An electron in a layer with an electric field: local-energy bounds

In effective atomic units, H = −½ d²/dz² + z acts in the 1D continuum region 0 < z < 2, with ψ = 0 on both walls. The electric force is 1, towards the left wall. Bound E, the lowest level, from both sides.

Bounds, including intermediate ones, are rounded outwards (lower ones down, upper ones up). Gaps and shortfalls come from the printed numbers.

Since z ≥ 0, and the lowest level without it is at least 1.233, E ≥ 1.233.

Put z = 2x and write ψ = f(x). On 0 < x < 1,
  Hf = [−f″ + 16x f]/8.
The boundary conditions are f(0) = 0 and f(1) = 0. If f > 0 inside, E lies between the extremes of the local energy e = Hf/f (Barta). For e to stay finite, f needs f″(0) = 0 and f″(1) = 0.

For f = a₀ + a₁x + a₂x² + a₃x³ + a₄x⁴ that means a₀ = 0, a₂ = 0, a₀ + a₁ + a₂ + a₃ + a₄ = 0 and a₂ + 3a₃ + 6a₄ = 0, so f = x − 2x³ + x⁴ = x(1 − x)(1 + x − x²). Then e = (3 + 4x + 4x² − 4x³)/(2 + 2x − 2x²), which is least at x = 0 and greatest at x = 1, so 1.5 ≤ E ≤ 3.5.

Degree 5 allows:
  f = x(1 − x)(3 + 3x − 7x² + 3x³) = 3x − 10x³ + 10x⁴ − 3x⁵,
  f′ = 3 − 30x² + 40x³ − 15x⁴,
  f″ = −60x + 120x² − 60x³,
  8·Hf = 60x − 72x² + 60x³ − 160x⁴ + 160x⁵ − 48x⁶,
  e = (15 − 3x + 12x² − 28x³ + 12x⁴)/(6 + 6x − 14x² + 6x³).
Expand both polynomials in x^j(1 − x)^(4 − j):
j | numerator | denominator | ratio
0 | 15 | 6 | 2.500
1 | 57 | 30 | 1.900
2 | 93 | 40 | 2.325
3 | 47 | 20 | 2.350
4 | 8 | 4 | 2.000
The denominators are positive, so f has no other zero and e is a weighted mean of the ratios. Rows 1 and 0 prove 1.900 ≤ E ≤ 2.500.

Degree 8 does better:
  f = x(1 − x)(12 + 12x − 23x² − 9x³ + 31x⁴ − 19x⁵ + 4x⁶) = 12x − 35x³ + 14x⁴ + 40x⁵ − 50x⁶ + 23x⁷ − 4x⁸,
  f′ = 12 − 105x² + 56x³ + 200x⁴ − 300x⁵ + 161x⁶ − 32x⁷,
  f″ = −210x + 168x² + 800x³ − 1500x⁴ + 966x⁵ − 224x⁶,
  8·Hf = 210x + 24x² − 800x³ + 940x⁴ − 742x⁵ + 864x⁶ − 800x⁷ + 368x⁸ − 64x⁹,
  e = (105 + 117x − 283x² + 187x³ − 184x⁴ + 248x⁵ − 152x⁶ + 32x⁷)/(48 + 48x − 92x² − 36x³ + 124x⁴ − 76x⁵ + 16x⁶).
Expand both polynomials in x^j(1 − x)^(7 − j):
j | numerator | denominator | ratio
0 | 105 | 48 | 2.1875
1 | 852 | 384 | 2.2188
2 | 2624 | 1204 | 2.1794
3 | 4202 | 1904 | 2.2069
4 | 3749 | 1700 | 2.2053
5 | 1948 | 888 | 2.1937
6 | 562 | 256 | 2.1953
7 | 70 | 32 | 2.1875
Rows 2 and 1 prove 2.1794 ≤ E ≤ 2.2188. Subdivision sharpens that to 2.1874 ≤ E ≤ 2.1999, with e least at x = 0.

The next level is Δ ≈ 3.75 higher. Polynomials fitted to flatten e about a numerical solution's energy, checked exactly, give:
degree | lower | upper | gap/Δ | seconds
6 | 2.11 | 2.31 | 0.053 | 0.008
8 | 2.1965 | 2.2010 | 0.0012 | 0.01
10 | 2.19868 | 2.19886 | 4.8e-5 | 0.02
12 | 2.1987649 | 2.1987708 | 1.6e-6 | 0.02
15 | 2.198767869 | 2.198767880 | 2.9e-9 | 0.03

At E ≈ 2.199 the eigenfunction's series begins x − 2.93x³ + 1.33x⁴ + 2.58x⁵, and f/12 begins x − 2.92x³ + 1.17x⁴ + 3.33x⁵. The printed f of degree 8 has ⟨z⟩ ≈ 0.9304, against 0.9305 for the eigenfunction (both uncertified). Its bounds are 0.0033 Δ apart, while its mean energy is only 5.4e-8 Δ above E (from unrounded values). The comparison bound falls short of the best upper bound by 0.26 Δ (potential's minimum).

The lowest level of H + gz is concave in g, with slope ⟨z⟩. Local-energy bounds put it above 2.2080693 at g = 0.01, above 2.1894595 at g = −0.01 and below 2.1987679 at g = 0. The two chords give 0.93014 ≤ ⟨z⟩ ≤ 0.93084.